Bazley's bounds for two anyons with statistics parameter 1/2 in a trap, with dipolar repulsion

Two anyons in a plane gain the phase exp(iπα), α = 1/2, on exchange, and their wavefunction vanishes at contact. They have H = ½(p₁² + p₂² + r₁² + r₂²) + V in oscillator units, with V = 5/r³ at distance r. E is the lowest level with relative angular momentum α and an unexcited centre of mass.

Bounds are rounded outwards (lower ones down, upper ones up). Gaps come from the printed numbers.

Write the state as f(r) times the free r^(1/2) exp(−r²/4). On f, H = 5/2 + K + V, and means ⟨…⟩ have the weight r² exp(−r²/2). Here Krᵏ = k rᵏ − k(k + 1) rᵏ⁻², so Kr² = −6 + 2r² and Kr⁴ = −20r² + 4r⁴. ⟨Krᵏ⟩ = 0 and ⟨r⟩ = μ = 2√(2/π) ≈ 1.595769 give ⟨r²⟩ = 3, ⟨r³⟩ = 4μ, ⟨r⁴⟩ = 15, ⟨r⁵⟩ = 24μ, ⟨r⁶⟩ = 105, ⟨r⁷⟩ = 192μ, ⟨r⁸⟩ = 945, ⟨r⁹⟩ = 1920μ and ⟨r¹¹⟩ = 23040μ.

K has eigenfunctions f₀ = 1, f₁ = 1 − (1/3)r² and f₂ = 1 − (2/3)r² + (1/15)r⁴, at 0, 2 and 4, and ⟨f₁²⟩ = ⟨1 − (2/3)r² + (1/9)r⁴⟩ = 1 − 2 + 5/3 = 2/3 and ⟨f₂²⟩ = ⟨1 − (4/3)r² + (26/45)r⁴ − (4/45)r⁶ + (1/225)r⁸⟩ = 1 − 4 + 26/3 − 28/3 + 21/5 = 8/15. If P projects on the first n, Schwarz's inequality gives Bazley's V ≥ P(PV⁻¹P)⁻¹P. K plus this smaller operator is an n × n matrix with all other levels untouched, so its levels are lower bounds. V⁻¹ = r³/5 needs
⟨f₀|r³|f₀⟩ = ⟨r³⟩ = 4μ
⟨f₀|r³|f₁⟩ = ⟨r³ − (1/3)r⁵⟩ = 4μ − 8μ = −4μ
⟨f₁|r³|f₁⟩ = ⟨r³ − (2/3)r⁵ + (1/9)r⁷⟩ = 4μ − 16μ + (64/3)μ = (28/3)μ
⟨f₀|r³|f₂⟩ = ⟨r³ − (2/3)r⁵ + (1/15)r⁷⟩ = 4μ − 16μ + (64/5)μ = (4/5)μ
⟨f₁|r³|f₂⟩ = ⟨r³ − r⁵ + (13/45)r⁷ − (1/45)r⁹⟩ = 4μ − 24μ + (832/15)μ − (128/3)μ = −(36/5)μ
⟨f₂|r³|f₂⟩ = ⟨r³ − (4/3)r⁵ + (26/45)r⁷ − (4/45)r⁹ + (1/225)r¹¹⟩ = 4μ − 32μ + (1664/15)μ − (512/3)μ + (512/5)μ = (44/3)μ.
Normalized, V⁻¹ ≈ [[1.277, −1.564, 0.3496], [−1.564, 4.468, −3.854], [0.3496, −3.854, 8.777]], which is inverted before rounding.
n = 1 gives the level 5/(4μ) ≈ 0.783 < 2, so E − 5/2 ≥ 0.783.
For n = 2, inverting and adding K gives [[1.371, 0.480], [0.480, 2.392]], with lowest eigenvalue 1.8815 − √(0.5105² + 0.480²) ≈ 1.181 < 4, so E − 5/2 ≥ 1.180.
For n = 3, inverting and adding K gives [[1.8298, 0.9294, 0.3352], [0.9294, 2.8323, 0.3284], [0.3352, 0.3284, 4.2448]], with lowest eigenvalue 1.270 < 6, so E − 5/2 ≥ 1.270.

Against the weight's r², ⟨r⁻³⟩ diverges, so first-order theory gives no upper bound. Here are the bounds on E − 5/2, with gaps relative to V's shift of this level, about 1.30.
n | lower | below the final upper bound
1 | 0.783 | 40%
2 | 1.180 | 9.6%
4 | 1.292 | 0.96%
8 | 1.30380 | 0.048%
16 | 1.30406 | 0.028%
32 | 1.30427 | 0.012%
The last step divides the gap by 0.028/0.012 ≈ 2.3. Inner projections and Rayleigh–Ritz on 24 powers of r, odd ones included and the trial ones starting at r (0.24 s), give 1.304429550 ≤ E − 5/2 ≤ 1.304429593. Altogether 3.804429550 ≤ E ≤ 3.804429593.